Band bottom of a face-centred orthorhombic array of antidots with space group Fmmm

A particle in the infinite continuum has H = −∇²/(4π²) + V. The cell is spanned by perpendicular vectors of lengths 1, 0.8 and 1.25, with extra translations (0, 1/2, 1/2), (1/2, 0, 1/2) and (1/2, 1/2, 0). With centres in fractional coordinates, V = 4 in cubes of side 0.14 (parallel to the axes) centred at (1/4, 1/4, 1/4) and (1/4, 1/4, 3/4); V = 8 in cubes of side 0.2 (parallel to the axes) centred at (0.2, 0, 0) and (0.3, 0, 1/2); and V = 0 elsewhere. Bound its least energy E₀.

Bounds are rounded outwards (lower ones down, upper ones up), and each term in a sum's upper bound is rounded up. Percentage widths come from the printed numbers.

The cubes fill f = 8×0.14³ ≈ 0.02195 and 8×0.2³ ≈ 0.06400 of the cell. So ⟨V⟩ ≈ 0.5998, its variance is σ² ≈ 4.087, and 0 ≤ E₀ ≤ 0.600. Wave vectors are listed in the reciprocal basis, so exp(2πi G·r) is periodic for integers G = (h, j, l) that are all even or all odd, and |G|² = h² + 1.5625j² + 0.64l². The ground state is periodic, and every wave but the constant has kinetic energy t = |G|² ≥ 2.56. Temple's bound is ⟨V⟩ − σ²/(2.56 − ⟨V⟩) ≥ −1.49, no better than min V. Capping all those t at 2.56 lowers H to 2.56 + V minus 2.56 times the projector on the constant. So E is a lower bound if 2.56 + V − E is positive, with harmonic mean at least 2.56. At E = 0.161 that mean is 1/(0.02195/6.399 + 0.064/10.399 + 0.91405/2.399) ≈ 2.5602.

The Fourier coefficients are V(G) = Σ V f F S, where F is the product of sin x/x at x = π × side × each Cartesian component of G, and S is the mean of exp(−2πi G·r) over the centres. Let w sum |V(G)|² over a set of equivalent G, so that by Parseval the w total σ². Off the constant, H ≥ t, so by the Schur complement any E below 2.56 with Σ w/(t − E) ≤ ⟨V⟩ − E is a lower bound. Try E = 0.026, with F and w calculated from unrounded values:

G | count | t | F | S | w | w/(t − 0.026) ≤
(0, 0, 2) | 2 | 2.56 | 0.919, 0.840 | −1, 1 | 0.2440 | 0.0963
(1, 1, 1) | 8 | 3.2025 | 0.901, 0.807 | 0, 0.309 | 0.1305 | 0.0411
(2, 0, 0) | 2 | 4 | 0.876, 0.757 | −1, −0.809 | 0.30483 | 0.0768
(0, 2, 0) | 2 | 6.25 | 0.810, 0.637 | −1, 1 | 0.130 | 0.0209
(2, 0, 2) | 4 | 6.56 | 0.805, 0.636 | 1, −0.809 | 0.14833 | 0.0228
(1, 1, 3) | 8 | 8.3225 | 0.758, 0.557 | 0, 0.309 | 0.062225 | 0.0076
(0, 2, 2) | 4 | 8.81 | 0.745, 0.535 | 1, 1 | 0.4602 | 0.0524
(0, 0, 4) | 2 | 10.24 | 0.701, 0.450 | 1, 1 | 0.170 | 0.0167

The remaining 2.437, or 60% of σ², has t ≥ 10.25 and adds at most 0.2384. The total, 0.5730, is under ⟨V⟩ − E ≥ 0.5738, so E₀ ≥ 0.026, which is worse than 0.161.

Now keep all waves below t = Λ, and write [g] for a function's matrix in them. Schur's bound subtracts ([V²] − [V]²)/(Λ − E) from [V]. Capping the kinetic energy at Λ replaces [V] by [1/(Λ + V − E)]⁻¹ − Λ + E, since a positive g is at least [1/g]⁻¹. Either way, E is a lower bound if t plus that matrix has no eigenvalue below E.

waves | Λ | Ritz (upper) | Schur | capped | width/(⟨V⟩ − E₀) | time
1 | 2.56 | 0.60 | −0.67 | 0.16 | 182% | 5 ms
13 | 6.25 | 0.44 | 0.04 | 0.26 | 74% | 7 ms
53 | 14.2 | 0.371 | 0.312 | 0.325 | 19% | 18 ms
155 | 27.6 | 0.363 | 0.338 | 0.342 | 8.7% | 54 ms
407 | 53.8 | 0.3598 | 0.3504 | 0.3511 | 3.6% | 0.3 s
1003 | 97.2 | 0.3578 | 0.3540 | 0.3542 | 1.5% | 3.6 s

So 0.3542 ≤ E₀ ≤ 0.3578. The table's percentages take ⟨V⟩ − E₀ as 0.242. From 155 waves on, the width falls about as Λ^−1.4. The Ritz state has kinetic energy 0.14, and 1.7% and 1.9% of its weight in the two sets of cubes, which fill 2.2% and 6.4%.

Second-order perturbation theory has Σw/t ≈ 0.0953 + 0.0407 + 0.0762 + 0.0208 + 0.0226 + 0.0075 + 0.0522 + 0.0166, plus at most 0.2378. Its energy, in [0.030, 0.268], is provably too low.

At other strengths:

V scaled by | ⟨V⟩ | capped, one wave | E₀ from 407 waves
−1 | −0.600 | −5.674 | [−1.736, −1.667]
0.25 | 0.150 | 0.089 | [0.1266, 0.1277]
1 | 0.600 | 0.161 | [0.3511, 0.3598]
4 | 2.399 | 0.201 | [0.666, 0.715]